Rydberg blockade on a king's graph with vacancies (11 atoms), at detuning Δ = 0

11 atoms sit on a square grid of spacing 1 (dots are empty):
  1  2  3  4
  5  .  6  .
  7  .  8  9
  . 10  . 11
A radius of 1.6 blockades 16 pairs: 1–2, 1–5, 2–3, 2–5, 2–6, 3–4, 3–6, 4–6, 5–7, 6–8, 6–9, 7–10, 8–9, 8–10, 8–11, 9–11. No such pair may be doubly excited. In units of half the Rabi frequency, H = −Σ σˣᵢ − Δk on the allowed configurations, where k counts excited atoms and Δ = 0. Bound the lowest energy E₀.

Bounds, including those on Hψ/ψ, ⟨k⟩ and the cliques' levels, are rounded outwards (lower ones down, upper ones up). Widths come from the printed bounds.

Keeping the blockade only inside the cliques {1,2,5}, {3,4,6}, {7,10}, {8,9,11} enlarges the space, which can only lower the energy. Each clique is then a superatom whose drive grows as √size, with lowest level −√3 > −1.733 and −√2 > −1.415, so E₀ ≥ −3×1.733 − 1.415 = −6.614.

Off-diagonal elements are ≤ 0, so E₀ ≥ min Hψ/ψ for any ψ > 0 (Barta). The N(k) configurations with k excitations leave at most F(k) atoms free to be excited. Take ψ = 0.6ᵏ. Then Hψ/ψ (last column) is lowest for an excited set that leaves the most free:
k | N | such a set | its free atoms | F | −k/0.6 − 0.6F ≥
0 | 1 | {} | {1…11} | 11 | −6.6
1 | 11 | {1} | {3,4,6…11} | 8 | −6.47
2 | 39 | {1,7} | {3,4,6,8,9,11} | 6 | −6.94
3 | 52 | {1,3,7} | {8,9,11} | 3 | −6.8
4 | 22 | {1,3,7,8} | {} | 0 | −6.67
So this ψ gives E₀ ≥ −6.94. From above, ψ = 0.6ᵏ weights the rows by N×0.36ᵏ ≈ 1, 3.96, 5.05, 2.43, 0.370. The unrounded weights give ⟨k⟩ ≥ 1.781, so E₀ ≤ −(2/0.6)⟨k⟩ ≤ −5.93.

Now let ψ be any function of k. Barta gives E₀ ≥ −6.75 if every ratio r(k) = ψ(k+1)/ψ(k) has F(k)r(k) ≤ 6.75 − k/r(k−1). Rounding each down:
  r(0) = 6.75/11 → 0.6136
  r(1) = (6.75 − 1/0.6136)/8 → 0.64
  r(2) = (6.75 − 2/0.64)/6 → 0.6041
  r(3) = (6.75 − 3/0.6041)/3 → 0.5946
and finally 6.75 − 4/0.5946 ≈ 0.023 ≥ 0. This is a tridiagonal eigenproblem with squared off-diagonals (k+1)F(k) = 11, 16, 18, 12. Rayleigh's upper bound replaces F(k) by its mean (k+1)N(k+1)/N(k), giving 11, 2²×39/11 ≈ 14.2, 3²×52/39 ≈ 12.0, 4²×22/52 ≈ 6.77.

Or each excited atom brings its own factor:
atoms | neighbours | factor | true occupation ≈
1 | 1: {2,5} | 0.58 | 0.26
4 | 4: {3,6} | 0.58 | 0.26
7 | 7: {5,10} | 0.71 | 0.20
10 | 10: {7,8} | 0.71 | 0.24
11 | 11: {8,9} | 0.58 | 0.24
3 | 3: {2,4,6} | 0.58 | 0.15
5 | 5: {1,2,7} | 0.58 | 0.11
9 | 9: {6,8,11} | 0.58 | 0.16
2 | 2: {1,3,5,6} | 0.58 | 0.10
8 | 8: {6,9,10,11} | 0.58 | 0.07
6 | 6: {2,3,4,8,9} | 0.58 | 0.06
Of the 125 configurations, none is worse than the first of these three:
  none excited, all free: −9×0.58 − 2×0.71 ≥ −6.640
  {11} excited, {1…7,10} free: −1/0.58 − 6×0.58 − 2×0.71 ≥ −6.625
  {4} excited, {1,2,5,7…11} free: −1/0.58 − 6×0.58 − 2×0.71 ≥ −6.625
So E₀ ≥ −6.640, against −6.94 with one factor.

Barta's and Rayleigh's bounds, each optimized separately, with parameters counted after symmetry and widths relative to the 6.0585 that driving provably gains:
  ψ(k), from the two tridiagonal eigenvalues (4 parameters): [−6.7481, −5.9505], 13%
  a factor per excited atom (11 parameters): [−6.6104, −6.0422], 9.4%
  × a function of k (14 parameters): [−6.3872, −6.0450], 5.6%
  × a factor per free atom (22 parameters): [−6.1307, −6.0580], 1.2%
  × pair factors at distance 2 in the blockade graph (35 parameters): [−6.1118, −6.0581], 0.89%
  eigenvector (all 125 configurations): [−6.0586, −6.0585]

Eigenvectors also give E₀ ≥ −5.6178 at Δ = −0.25 and −6.5421 at 0.25. By concavity in Δ, the ground state's ⟨k⟩ lies between 4(6.0585 − 5.6178) = 1.7628 and 4(6.5421 − 6.0585) = 1.9344.